Five quantum particles joined as a zigzag strip of three triangles: bounds from springs

Five distinguishable particles of mass 1 move in the three-dimensional continuum at zero total momentum. They are bonded along 12, 13, 23, 24, 34, 35, 45, and H = Σpᵢ²/2mᵢ + Σ_bonds v(r), with ħ = 1. Bound the ground-state energy E for v = √r and v = r.

Bounds are rounded outwards (lower ones down, upper ones up), and the constants in their formulas in the safe direction. Percentages come from the printed numbers.

If the kinetic energy is at least Σap², with each p conjugate to its bond, then E is at least the sum of the lowest levels e(a) of ap² + v. The naive split divides each particle's 1/2m equally among its bonds. Any springs kr²/2 on the bonds give a split that wastes nothing: if their ground state has ⟨r²⟩ = (3/2)D on a bond, then a = kD²/2 and p = Σₗ⟨rₗ·r⟩pₗ/⟨r²⟩ (optimized Hall–Post). In the tables D, a and e are rounded down in turn, and sums count each bond of a row. For k = 1 the normal modes' z = ω² solve (z − 3)(z − 5)(z² − 6z + 7) = 0, and are 1.59, 3, 4.41, 5, so Σω = ΣD ≈ 7.33.
bonds | naive a | D | a
12, 45 | 1/4 + 1/6 = 5/12 | 1.099904 | 0.604894
13, 35 | 1/4 + 1/8 = 3/8 | 1.077111 | 0.580084
23, 34 | 1/6 + 1/8 = 7/24 | 0.964631 | 0.465256
24 | 1/6 + 1/6 = 1/3 | 1.045107 | 0.546124

For v = √r, scaling gives e(a) ≥ 1.83339 a^(1/5). The best springs obey k ∝ 1/D^(3/4), solved by iteration (0.05 s) and rounded.
bond | naive e | e at k = 1 | tuned k | D | a | e
12 (×2) | 1.538 | 1.65802 | 0.89 | 1.15460 | 0.59323 | 1.65157
13 (×2) | 1.506 | 1.64419 | 0.9 | 1.12792 | 0.57249 | 1.63986
23 (×2) | 1.432 | 1.57323 | 1 | 0.98425 | 0.48437 | 1.58595
24 | 1.471 | 1.62447 | 0.94 | 1.07292 | 0.54104 | 1.62143
Summing over bonds gives E ≥ 10.423 (naive), 11.37535 (k = 1) and 11.37619 (tuned k). Parabolas α + 0.207 kr²/2 that touch v lie above it, so envelope theory gives Σα + (3/2)Σω ≤ 7.217 + 10.594 × √0.207, and E ≤ 12.037. A Gaussian with variances sD has ⟨H⟩ ≤ 2.6485/s + 8.8107 s^(1/4), so E ≤ 11.427 at s = 1.16. Write it as exp(−ρ²/4s). Any function of this hyperradius ρ sees at most −0.88284∇² + 4.8094 √ρ in 12 dimensions, the operator that reproduces those terms, so E ≤ 11.412. A sum of 50 Gaussians reaches 11.396 (8.6 s).
Thus 11.37619 ≤ E ≤ 11.396. Relative to the best upper bound, the three splits fall short by 8.5%, 0.18% and 0.17%, and the envelope misses by 5.6%. Tuning the springs closes 4% of the gap left at k = 1.

For v = r, scaling gives e(a) ≥ 2.3381 a^(1/3). The best springs obey k ∝ 1/√D, solved by iteration (0.03 s) and rounded.
bond | naive e | e at k = 1 | tuned k | D | a | e
12 (×2) | 1.746 | 1.97737 | 0.93 | 1.133301 | 0.597232 | 1.96899
13 (×2) | 1.686 | 1.94996 | 0.94 | 1.107206 | 0.576175 | 1.94557
23 (×2) | 1.550 | 1.81173 | 1 | 0.976832 | 0.477100 | 1.82697
24 | 1.621 | 1.91114 | 0.96 | 1.063028 | 0.542413 | 1.90680
Summing over bonds gives E ≥ 11.585 (naive), 13.38926 (k = 1) and 13.38986 (tuned k). Parabolas α + 0.774 kr²/2 that touch v lie above it, so envelope theory gives Σα + (3/2)Σω ≤ 4.729 + 10.746 × √0.774, and E ≤ 14.184. A Gaussian with variances sD has ⟨H⟩ ≤ 2.6864/s + 11.556 √s, so E ≤ 13.429 at s = 0.6. Functions of its hyperradius see at most −0.89547∇² + 3.4061 ρ in 12 dimensions, so E ≤ 13.417. A sum of 50 Gaussians reaches 13.404 (9.0 s).
Thus 13.38986 ≤ E ≤ 13.404. Relative to the best upper bound, the three splits fall short by 14%, 0.11% and 0.11%, and the envelope misses by 5.8%. Tuning the springs closes 4% of the gap left at k = 1.